Band minimum with Rashba spin–orbit coupling and a Zeeman term, in a rectangular lattice with plane group pg

A spin-½ particle in the infinite plane has H = p² + 0.3 p₁σy − 0.3 p₂σx + 0.05 σz + V, where p₁ and p₂ are the components of −i∇ along ∇x and across it (on the side of ∇y), and

V = −0.3 C₁ − 0.5 C₂ + 0.5 C₃
C₁ = cos x
C₂ = sin x cos y
C₃ = sin 2y

The coordinates are the phases bᵢ·r of the cell's reciprocal basis, so ∇² = ∂x² + 0.5∂y², with energies in units of ħ²b₁²/2m. Reciprocal vectors G = (h, j) have integer entries, and |G|² = h² + 0.5j². Bound its least energy E₁ over all Bloch vectors. Γ is the point k = 0.

Bounds are rounded outwards (lower ones down, upper ones up), and squared distances are rounded up. Percentages come from the printed numbers.

Term by term V ≥ −(0.3×1 + 0.5×1 + 0.5×1) = −1.3, and subdividing the cell proves V ≥ v = −0.981. First bound E₀, the least energy of p² + V, whose eigenfunction is positive and so fully symmetric.

function | t = p² | mean square
f₁ = 1 | 0 | 1
f₂ = cos x | 1 | 1/2
f₃ = sin x sin y | 1.5 | 1/4
f₄ = sin x cos y | 1.5 | 1/4
f₅ = sin 2y | 2 | 1/2
f₆ = cos x sin 2y | 3 | 1/4
f₇ = sin x sin 3y | 5.5 | 1/4
f₈ = cos 4y | 8 | 1/2

C₁f₁ = f₂
C₂f₁ = f₄
C₃f₁ = f₅
Vf₁ = −0.3 f₂ − 0.5 f₄ + 0.5 f₅
C₁f₅ = f₆
C₂f₅ = (1/2) f₃ + (1/2) f₇
C₃f₅ = (1/2) f₁ − (1/2) f₈
Vf₅ = 0.25 f₁ − 0.25 f₃ − 0.3 f₆ − 0.25 f₇ − 0.25 f₈

Orthogonal to f₁ and f₅, p² + V ≥ t + v ≥ 1 − 0.981 = 0.019. So E = −0.284 is a lower bound if the Schur complement of p² + V − E on f₁ and f₅ is nonnegative. Each other function lowers that by at most the product of its couplings over t + v − E, which leaves [[a, b], [b, c]], with
a = 0.284 − 0.045/0.303 − 0.0625/0.803 ≥ 0.0576
c = 1.142 − 0.015625/0.803 − 0.0225/2.303 − 0.015625/4.803 − 0.03125/7.303 ≥ 1.1052
b = 0.25
As a > 0 and ac ≥ b², E₀ ≥ −0.284. From above, f₁ + u f₅ has energy (0.5 u + u²)/(1 + 0.5 u²), and u = −0.24 gives E₀ ≤ −0.060. More functions give −0.14427 ≤ E₀ ≤ −0.14426.

Without V the least energy is min [p² − √(0.09 p² + 0.0025)] = −0.05, so E₁ ≥ −1.0310. Multiplying the minimizing spinor plane wave by that eigenfunction gives E₁ ≤ E₀ − 0.05 ≤ −0.1942. Completing squares, H = (p₁ + 0.15σy)² + (p₂ − 0.15σx)² − 0.045 + 0.05σz + V. A gauge field, even a matrix one, can't bring the kinetic energy below that of the spinor's modulus, so this diamagnetic inequality gives E₁ ≥ E₀ − 0.045 − 0.05 ≥ −0.2393. Or give a share s of p² to the spin terms and the rest to V, and add the two parts' least energies. These rows include the best of s = 0.1, 0.2, …, 0.9:

s | spin part ≥ | lattice part ≥ | E₁ ≥
0.1 | −0.2278 | −0.1592 | −0.3870
0.3 | −0.0834 | −0.1996 | −0.2830
0.5 | −0.0589 | −0.2646 | −0.3235

V's symmetries, with the spin turned to match and time reversed for each reflection, leave 1/2 of the zone, a quadrilateral with corners X = (1/2, 0), X′ = (−1/2, 0), S = (1/2, 1/2) and S′ = (−1/2, 1/2). Keep 130 spinor waves, and use H ≥ p² − 0.3 |p| − 1.031 on the rest, with |p| ≥ |G| − max |k|, in a Schur complement at energy 0.4, to get a lower matrix. Cut the domain into cells, and let μ be the lower matrix's least eigenvalue at k, which is at most the lowest band there. For any point c, μ − |k − c|² is concave in k, so its least value at the corners bounds the whole cell. With rounded entries, eight triangles give E₁ ≥ −0.2342:

corners | μ there | c | squared distance to c | least difference
(0, 0), X′, (−1/4, 1/8) | −0.2023, −0.1253, −0.1795 | (−0.17, 0) | 0.0289, 0.1089, 0.0143 | −0.2342
(0, 0), (−1/4, 1/8), (0, 1/4) | −0.2023, −0.1795, −0.1934 | (−0.07, 0.09) | 0.0090, 0.0331, 0.0177 | −0.2126
(0, 1/4), X′, S′ | −0.1934, −0.1253, −0.0696 | (−0.19, 0.16) | 0.0402, 0.1089, 0.1539 | −0.2342
(0, 1/4), (0, 1/2), S′ | −0.1934, −0.1508, −0.0696 | (−0.14, 0.32) | 0.0221, 0.0358, 0.1458 | −0.2155
(0, 1/4), S, (0, 1/2) | −0.1934, −0.0696, −0.1508 | (0.14, 0.32) | 0.0221, 0.1458, 0.0358 | −0.2155
(1/4, 1/8), (0, 0), (0, 1/4) | −0.1797, −0.2023, −0.1934 | (0.07, 0.09) | 0.0331, 0.0090, 0.0177 | −0.2128
X, (0, 0), (1/4, 1/8) | −0.1253, −0.2023, −0.1797 | (0.17, 0) | 0.1089, 0.0289, 0.0143 | −0.2342
X, S, (0, 1/4) | −0.1253, −0.0696, −0.1934 | (0.19, 0.16) | 0.1089, 0.1539, 0.0402 | −0.2342

Ritz's value at Γ gives E₁ ≤ −0.202250. The slack is the distance to the best upper bound, as a share of E₀ − E₁ ≈ 0.0580. Now bisect the worst cell repeatedly, each half keeping its parent's bound if that is better. Here the corner values and distances aren't rounded.

method | E₁ ≥ | slack | time
diamagnetic | −0.2393 | 64% | –
sharing, s = 0.3 | −0.2830 | 139% | –
two triangles | −0.3849 | 315% | 35 ms
eight triangles | −0.2338 | 54% | 0.2 s
30 triangles | −0.2049 | 4.6% | 0.7 s
120 triangles | −0.202253 | 0.0052% | 2.7 s

So −0.202253 ≤ E₁ ≤ −0.202250. The spin terms gain between 1.15 and 1.16 times what they do without V. At other couplings:

spin–orbit terms times | E₀ − E₁ | without V | a near-best k
0.5 | [0.0519, 0.0520] | 0.0500 | (0, 0)
1 | [0.0579, 0.0580] | 0.0500 | (0, 0)
1.5 | [0.0765, 0.0769] | 0.0630 | (0, 0.25)